Casimir bounds for spins 1/2 and 2 on a 9-site fragment of the triangular lattice

Sites 1, 2, 3, 5, 6, 8, 9 have spin s = 1/2; sites 4, 7 have spin s = 2. H = Σ J Sᵢ·Sⱼ over 14 bonds:
J = 4 on 4–5, 5–7
J = 3 on 3–4, 6–7
J = 2 on 1–3, 1–4, 2–4, 3–5, 5–6, 6–8, 7–8, 7–9
J = 1 on 1–2, 8–9
Bound E₀, the lowest of its 3200 energies, by splitting H into solvable pieces.

Bounds are rounded outwards (lower ones down, upper ones up). Gaps, the slack and its shares come from the printed numbers.

If H is a sum of pieces, E₀ is at least the sum of their lowest eigenvalues. S(A) sums the spins on the sites A, so S(A)² = Σ s(s+1) + 2Σ Sᵢ·Sⱼ. Two such spins of sizes a and b, coupled to c (written a ⊗ b → c), have S(A)·S(B) = [c(c+1) − a(a+1) − b(b+1)]/2. Images are under (1 8)(2 9)(3 6)(4 7).

Minimizing each bond, E₀ ≥ −2×(1/2)×(1/2 + 1) − 4×2×(1/2)×(1/2 + 1) − 4×2×(1/2)×(2 + 1) − 2×3×(1/2)×(2 + 1) − 2×4×(1/2)×(2 + 1) = −40.5. That would need S₅·S(3,4,6,7) = −2×0.75 − 2×1.5 = −4.5, below its minimum −3.

A star is a site with some of its neighbours. A linear program shares the couplings among stars:
  S₁·S(2,3,4) ≥ −(1/2)×(3 + 1) = −2; likewise S₈·S(6,7,9)
  S₄·S(1,2,3) ≥ −(3/2)×(2 + 1) = −4.5; likewise S₇·S(6,8,9)
  2 S₅·S(3,4,7) ≥ −2×(1/2)×(9/2 + 1) = −5.5; likewise S₅·S(4,6,7)
  S₃·S(1,4) ≥ −(1/2)×(5/2 + 1) = −1.75; likewise S₆·S(7,8)
  S₄·S(2,3) ≥ −1×(2 + 1) = −3; likewise S₇·S(6,9)
Pairs in several pieces get their full J: 2×1 = 2 on 1–3, 1–4, 2–4; 3×1 = 3 on 3–4; 2×2 = 4 on 4–5 (and pairs equivalent by symmetry). So E₀ ≥ −2×2 − 2×4.5 − 2×5.5 − 2×1.75 − 2×3 = −33.5. No weights do better: ⟨Sᵢ·Sⱼ⟩ = −0.25 on 1–2, 1–3, 3–5, 5–6, 6–8, 8–9; −1.5 on 1–4, 2–4, 3–4, 6–7, 7–8, 7–9; −1.25 on 4–5, 5–7 obeys all such inequalities at this energy. But it makes S(1,2,4)² = 7.5 + 2×(−0.25 − 2×1.5) = 1, below its minimum 2.

Adding triangles:
  S₃·S(1,4,5) ≥ −(1/2)×(3 + 1) = −2; likewise S₆·S(5,7,8)
  0.5 S(1,2,4)² ≥ 0.5×1×2 = 1; likewise S(7,8,9)²
  0.5 S(1,3,4)² ≥ 0.5×1×2 = 1; likewise S(6,7,8)²
  0.5 S(3,4,5)² ≥ 0.5×1×2 = 1; likewise S(5,6,7)²
  3 S₅·S(4,7) ≥ −3×(1/2)×(4 + 1) = −7.5
  S₂·S₄ ≥ −(1/2)×(2 + 1) = −1.5; likewise S₇·S₉
Pairs in several pieces get their full J: 2×1 = 2 on 1–3, 1–4, 2–4, 3–5; 3×1 = 3 on 3–4; 3 + 1 = 4 on 4–5 (and pairs equivalent by symmetry). Subtract the squares' s(s+1) terms, 6×0.75 + 3×6 = 22.5. So E₀ ≥ −2×2 + 2×1 + 2×1 + 2×1 − 7.5 − 2×1.5 − 22.5 = −31. Bicliques such as S(1,4)·S(2,3) gain nothing.

S(A)², S(B)² and S(A)·S(B) commute, so mixed pieces are solvable too, bonded or not:
  2 S₅·S(3,4,6,7) + 0.15 S(3,4,6,7)² is least at 1/2 ⊗ 3 → 5/2: 2×(−2) + 0.15×12 = −2.2
  −0.3 S(3,4)·S(6,7) + S(3,4)² + S(6,7)² is least at 3/2 ⊗ 3/2 → 3: −0.3×2.25 + 3.75 + 3.75 = 6.825
  1.3 S₄·S(1,2) + 0.5 S(1,2)² is least at 2 ⊗ 1 → 1: 1.3×(−3) + 0.5×2 = −2.9 [2 images]
  0.7 S₄·S(1,3) + S(1,3)² is least at 2 ⊗ 1 → 1: 0.7×(−3) + 2 = −0.1 [2 images]
  2 S₅·S(4,7) ≥ −2×(1/2)×(4 + 1) = −5
  0.7 S₂·S₄ ≥ −0.7×(1/2)×(2 + 1) = −1.05; likewise S₇·S₉
Pairs in several pieces get their full J: 1.3 + 0.7 = 2 on 1–4, 2–4; 2 + 0.7 + 0.3 = 3 on 3–4; 0.3 − 0.3 = 0 on 3–6, 3–7, 4–7; 2×2 = 4 on 4–5 (and pairs equivalent by symmetry). Subtract the squares' s(s+1) terms, 8.3×0.75 + 2.3×6 = 20.025. So E₀ ≥ −2.2 + 6.825 − 2×2.9 − 2×0.1 − 5 − 2×1.05 − 20.025 = −28.5.

Any state's mean energy bounds E₀ from above. A collinear state with 4, 7 down frustrates 1–2, 1–3, 3–5, 5–6, 6–8, 8–9 and gives −2×4 − 2×3 − 4×2 + 2×0.25 + 4×0.5 = −19.5. In a coupled state Sᵢ acts as gᵢS(A) (projection theorem), with g = 1 at first. Joining A to B adds the energy K times the product S(A)·S(B), where K = Σ J gᵢgⱼ over the bonds between them:
  Align S(1,2,3) to 3/2: g = 1/3, inner bonds 1×0.25 + 2×0.25 = 0.75.
  Align S(6,8,9) to 3/2: g = 1/3, inner bonds 2×0.25 + 1×0.25 = 0.75.
  S(6,8,9) with S₇, 3/2 ⊗ 2 → 1/2: product (0.75 − 3.75 − 6)/2 = −4.5, K = 3×(1/3) + 2×2×(1/3) = 7/3, energy −10.5; g scales by (3.75 − 4.5)/0.75 = −1 and 2.
  S(1,2,3) with S₄, 3/2 ⊗ 2 → 1/2: product (0.75 − 3.75 − 6)/2 = −4.5, K = 2×2×(1/3) + 3×(1/3) = 7/3, energy −10.5; g scales by (3.75 − 4.5)/0.75 = −1 and 2.
  S(1,2,3,4) with S(6,7,8,9), 1/2 ⊗ 1/2 → 1: product (2 − 0.75 − 0.75)/2 = 0.25, K = 0, energy 0; g scales by 1/2 and 1/2.
  S(1,2,3,4,6,7,8,9) with S₅, 1 ⊗ 1/2 → 1/2: product (0.75 − 2 − 0.75)/2 = −1, K = 2×2×(−1/6) + 2×4 = 22/3, energy −22/3.
So E₀ ≤ 2×0.75 − 2×10.5 − 22/3 = −161/6, with S = 1/2.

method | certified E₀ | relative gap to −27.571
14 bonds | ≥ −40.500 | 47%
+ 51 stars | ≥ −33.500 | 22%
+ 6 triangles | ≥ −31.000 | 12%
+ 4 bicliques | ≥ −31.000 | 12%
9 pieces as above | ≥ −28.500 | 3.4%
SDP, ⟨O†O⟩ ≥ 0 for O linear in the spins (20 moments, <0.1 s) | ≥ −39.170 | 42%
SDP, O quadratic (247 moments, 0.2 s) | ≥ −27.617 | 0.17%
collinear | ≤ −19.500 | 29%
coupled | ≤ −26.833 | 2.7%
diagonalization (blocks ≤ 118, <0.1 s) | −27.572 to −27.571 | 0

Uncertified ⟨Sᵢ·Sⱼ⟩, averaged over images, in the ground state (coupled state in brackets): 0.25 (0.25) on 1–2, 0.25 (0.25) on 1–3, −1.46 (−1.50) on 1–4, −1.46 (−1.50) on 2–4, −1.49 (−1.50) on 3–4, 0.21 (0.17) on 3–5, −1.16 (−1.00) on 4–5. The last split's slack, −27.571 + 28.5 = 0.929, divides among its pieces by how far their means in that state (from unrounded correlations) exceed their minima:
piece | mean | minimum | share with images
2 S₅·S(4,7) | −4.625 | −5 | 40%
−0.3 S(3,4)·S(6,7) + S(3,4)² + S(6,7)² | 7.04 | 6.825 | 23%
1.3 S₄·S(1,2) + 0.5 S(1,2)² | −2.801 | −2.9 | 21%
0.7 S₄·S(1,3) + S(1,3)² | −0.070 | −0.1 | 6%
0.7 S₂·S₄ | −1.025 | −1.05 | 5%
2 S₅·S(3,4,6,7) + 0.15 S(3,4,6,7)² | −2.169 | −2.2 | 3%
Rounding makes the shares total 98%.

Diagonalization finds S = 1/2 for the ground state. It puts other total spins, led by 3/2, above −25.355, so at least 2.216 higher.